Quantum Max Cut on a graph with 7 vertices and 12 edges

On 7 qubits, hᵢⱼ = (1 − SWAPᵢⱼ)/2 projects on a singlet. Bound the top eigenvalue λ of Σ hᵢⱼ over the 12 edges 1–2, 1–4, 2–3, 2–6, 3–4, 3–7, 4–5, 4–6, 4–7, 5–6, 5–7, 6–7.

Bounds are rounded outwards (lower ones down, upper ones up). Percentages come from the printed bounds, and the share of λ that the matching achieves is rounded down.

Any state's score bounds λ from below. A maximum cut, {1,3,5,6} | {2,4,7}, misses 4–7, 5–6, and scores 10/2 as a product state. Singlets on the matching 2–6, 3–7, 4–5 leave 1/4 on the other edges, and score 3 + 9/4 = 5.25.

From above, a star of d edges has Σh ≤ (d+1)/2, so the positive parts of 2⟨h⟩ − 1 form a fractional matching. Its dual, yᵢ + yⱼ ≥ 1 with y = 1/2 on every vertex, gives λ ≤ (12 + 3.5)/2 = 7.75.

Squares of Hermitian operators are nonnegative, and expand by h² = h and {hᵢⱼ, hᵢₖ} = (hᵢⱼ + hᵢₖ − hⱼₖ)/2.
  (2 − (h₁₂ + h₂₃ + h₂₆))² = 4 − 2(h₁₂ + h₂₃ + h₂₆) − 0.5(h₁₃ + h₁₆ + h₃₆), weight 132
  (8 − 5h₁₄ − 2h₃₄ − 3(h₄₅ + h₄₆) − h₄₇)² = 64 − 32.5h₁₄ − 16h₃₄ − 22.5(h₄₅ + h₄₆) − 8.5h₄₇ − 5h₁₃ − 7.5(h₁₅ + h₁₆) − 2.5h₁₇ − 3(h₃₅ + h₃₆) − h₃₇ − 4.5h₅₆ − 1.5(h₅₇ + h₆₇), weight 8
  (5 − 3h₃₇ − 2(h₄₇ + h₅₇ + h₆₇))² = 25 − 12h₃₇ − 9(h₄₇ + h₅₇ + h₆₇) − 3(h₃₄ + h₃₅ + h₃₆) − 2(h₄₅ + h₄₆ + h₅₆), weight 12
  (3 − 2(h₃₄ + h₃₇ + h₄₇))² = 9 − 6(h₃₄ + h₃₇ + h₄₇), weight 17
  (3 − 2(h₄₅ + h₄₆ + h₅₆))² = 9 − 6(h₄₅ + h₄₆ + h₅₆), weight 10
  (3 − 2(h₅₆ + h₅₇ + h₆₇))² = 9 − 6(h₅₆ + h₅₇ + h₆₇), weight 24
The weighted sum is ≥ 0, with constant 132×4 + 8×64 + 12×25 + 17×9 + 10×9 + 24×9 = 1799. Dropping non-edges, each coefficient of −h should reach 264:
  1–2: 132×2 = 264
  1–4: 8×32.5 = 260, short by 4
  2–3: 132×2 = 264
  2–6: 132×2 = 264
  3–4: 8×16 + 12×3 + 17×6 = 266
  3–7: 8×1 + 12×12 + 17×6 = 254, short by 10
  4–5: 8×22.5 + 12×2 + 10×6 = 264
  4–6: 8×22.5 + 12×2 + 10×6 = 264
  4–7: 8×8.5 + 12×9 + 17×6 = 278
  5–6: 8×4.5 + 12×2 + 10×6 + 24×6 = 264
  5–7: 8×1.5 + 12×9 + 24×6 = 264
  6–7: 8×1.5 + 12×9 + 24×6 = 264
Since h ≤ 1, λ ≤ (1799 + 14)/264 < 6.8675.

Diagonalization certifies 6.46279 ≤ λ ≤ 6.46280. Measured from the lower end, the stars are 20% off and these squares 6.3%. At level k of a hierarchy, a semidefinite program finds the best sum of squares of degree-k polynomials in Paulis or swaps:
  Pauli level 1 (21 moments): λ ≤ 9.0001, 39% off
  swap level 1 (126 moments): λ ≤ 6.4885, 0.40% off
  Pauli level 2 (126 moments): λ ≤ 6.4663, 0.054% off
  swap level 2 (231 moments, 2 s): λ ≤ 6.46280, <0.001% off

Uncertified ⟨h⟩ at swap level 1 (in brackets, the top eigenstate): 0.67 (0.67) on 1–2, 0.70 (0.68) on 1–4, 0.63 (0.62) on 2–3, 0.67 (0.69) on 2–6, 0.56 (0.59) on 3–4, 0.72 (0.65) on 3–7, 0.52 (0.56) on 4–5, 0.60 (0.60) on 4–6, 0.05 (0.04) on 4–7, 0.15 (0.05) on 5–6, 0.63 (0.71) on 5–7, 0.59 (0.61) on 6–7. The relaxation puts 7.562 on the 21 pairs within {1…7}, where a total spin ≥ 1/2 allows (7 − 1)(7 + 3)/8 = 7.5. That constraint alone gives 6.4819, closing 26% of the gap.

Total spin 7/2 scores 0. For each lower total spin S, the top eigenvalue, and its bound from swap level 1 with ⟨hS²⟩ = S(S+1)⟨h⟩ imposed:
  S = 5/2, irrep [6,1], dimension 7 − 1 = 6: x/2 ≈ 3.188, where x⁴ − 16x³ + 90x² − 208x + 162 = 0; bound 3.189
  S = 3/2, irrep [5,2], dimension 21 − 7 = 14: 5.268; bound 5.304
  S = 1/2, irrep [4,3], dimension 35 − 21 = 14: 6.463; bound 6.481
Only S = 1/2 has a bound reaching λ.

By the printed squares alone, the matching achieves 5.25/6.8675 ≥ 76.4% of λ.